A particle in a polyomino of 15 squares with two partitions

· A B · ·
C D E F G
H I J K L
M N O · ·

A to O are unit squares. Walls of zero thickness stand between E and J and between H and I. Bound the lowest eigenvalue λ of the continuum −∇² in the lettered region, with ψ = 0 on its walls. How is the kinetic energy shared between the directions?

Bounds, including the ranges in percent, are rounded outwards (lower ones down, upper ones up). Gaps and those ranges come from the printed bounds.

Enlarging the region lowers λ, so the enclosing 5×4 box gives λ ≥ π²(1/25 + 1/16) ≥ 1.011. Rounding it into a disc of the same area 15 also lowers it (Faber–Krahn), so λ ≥ 2.4048²π/15 ≥ 1.211. Along a wall-to-wall chord of length ℓ, the kinetic energy is at least π²/ℓ² per unit probability. Summed over the axis-parallel chords through a point, 1/ℓ² is 1/25 + 1/16 = 41/400 in D; 1/16 + 1/16 = 1/8 in I; 1/25 + 1/9 = 34/225 in C; 1/16 + 1/9 = 25/144 in N; 1/9 + 1/9 = 2/9 in M; 1/25 + 1/4 = 29/100 in E, F and G; and no less in A, B, H, J, K, L and O. So λ ≥ 41π²/400 ≥ 1.011.

The inscribed 2×2 rectangle ABDE gives λ ≤ π²/2 ≤ 4.935. A better trial state mixes the normalized ground states of four rectangles, each extended by zero: u₁ on ABDE (2×2, level 4.935), u₂ on FGKL (2×2, level 4.935), u₃ on CDEFG (5×1, level 10.27) and u₄ on ADIN (1×4, level 10.49). Where they overlap, (∫uᵢuⱼ, ∫∇uᵢ·∇uⱼ) is (0.442, 1.27) for u₁u₃; (0.360, 1.12) for u₁u₄; (0.273, 0.784) for u₂u₃; (0.264, 0.268) for u₃u₄. These are rounded to the safe side, and ψ = 10u₁ + 4u₂ + 2u₃ + u₄ has ∫ψ² ≥ 151.304 and ∫|∇ψ|² ≤ 710.846, so λ ≤ 4.699.

Hersch's method gives each shared edge its own number p, and adds p∫ψ² over that edge to the energy on one side and −p∫ψ² on the other, which changes nothing in total. Each square then separates into intervals with these Robin coefficients at their ends (∞ at walls), and λ is at least the lowest square's level. The table gives each interval's two coefficients and its ground state, with rounded constants and coordinates measured within the square, and adds up the exact levels, each rounded down.

square | x ends: ground state | y ends: ground state | level ≥
A | (∞, 0): sin(πx/2) | (−0.8, ∞): sin(0.759(1−y)) | 2.46 + 0.57 = 3.03
B | (0, ∞): cos(πx/2) | (−0.8, ∞): sin(0.759(1−y)) | 2.46 + 0.57 = 3.03
C | (∞, −1.7): sinh(1.55x) | (2.4, ∞): sin(2.36(1−y)) | −2.42 + 5.58 = 3.16
D | (1.7, 0.6): cos(1.33x − 0.91) | (0.6, 0.8): cos(1.12y − 0.49) | 1.77 + 1.24 = 3.01
E | (−0.6, 0): cosh(0.861(1−x)) | (∞, 0.8): sin(1.96y) | −0.75 + 3.83 = 3.08
F | (0, 0.8): cos(0.791x) | (0, ∞): cos(πy/2) | 0.62 + 2.46 = 3.08
G | (−0.8, ∞): sin(0.759(1−x)) | (0, ∞): cos(πy/2) | 0.57 + 2.46 = 3.03
H | (∞, ∞): sin(πx) | (−1.9, −2.4): cosh(2.59y − 0.94) | 9.86 − 6.69 = 3.17
I | (∞, 0.8): sin(1.96x) | (0, −0.6): cosh(0.861y) | 3.83 − 0.75 = 3.08
J | (−0.8, 0): cosh(1.03(1−x)) | (1, ∞): sin(2.03(1−y)) | −1.07 + 4.11 = 3.04
K | (0, 0.8): cos(0.791x) | (∞, 0): sin(πy/2) | 0.62 + 2.46 = 3.08
L | (−0.8, ∞): sin(0.759(1−x)) | (∞, 0): sin(πy/2) | 0.57 + 2.46 = 3.03
M | (∞, −1.6): sinh(1.43x) | (∞, 1.9): sin(2.27y) | −2.04 + 5.14 = 3.10
N | (1.6, −0.3): sin(0.752x + 0.44) | (∞, 0): sin(πy/2) | 0.56 + 2.46 = 3.02
O | (0.3, ∞): sin(1.74(1−x)) | (∞, −1): y | 3.03

Hence λ ≥ 3.01, set by D. Subdividing tightens this. Each row below uses the optimal p on its grid for the lower bound, and Rayleigh–Ritz with piecewise biquadratic functions for the upper one. Graded parts grow as 1:3:5:… from both ends.

parts per side | numbers p | functions | lower | upper | gap/upper | time
1 | 19 | 37 | 3.06 | 3.97 | 23% | 6 ms
2 equal | 98 | 195 | 3.35 | 3.89 | 14% | 20 ms
4 equal | 436 | 871 | 3.55 | 3.83 | 7.3% | 40 ms
8 equal | 1832 | 3663 | 3.66 | 3.81 | 3.9% | 0.1 s
8 graded | 1832 | 3663 | 3.725 | 3.787 | 1.6% | 0.1 s
16 graded | 7504 | 15007 | 3.763 | 3.782 | 0.50% | 0.8 s

The certificate's 3.01 closes 70% of the gap between Faber–Krahn's 1.211 and the upper bound 3.782.

Let T be the ground state's kinetic energy along the x axis. Multiplying that term by t is the same as dividing lengths along the axis by √t, and the new level is at most 3.782 + (t − 1)T.

t | lower | upper | hence
0.25 | 1.969 | 1.986 | T ≤ 2.42
0.64 | 3.054 | 3.080 | T ≤ 2.03
0.81 | 3.407 | 3.435 | T ≤ 1.98
1.21 | 4.089 | 4.124 | T ≥ 1.46
1.44 | 4.420 | 4.459 | T ≥ 1.45
4 | 7.066 | 7.135 | T ≥ 1.09

With 3.763 ≤ λ ≤ 3.782, T is 38% to 53% of λ along x (the best trial state has 45.5%).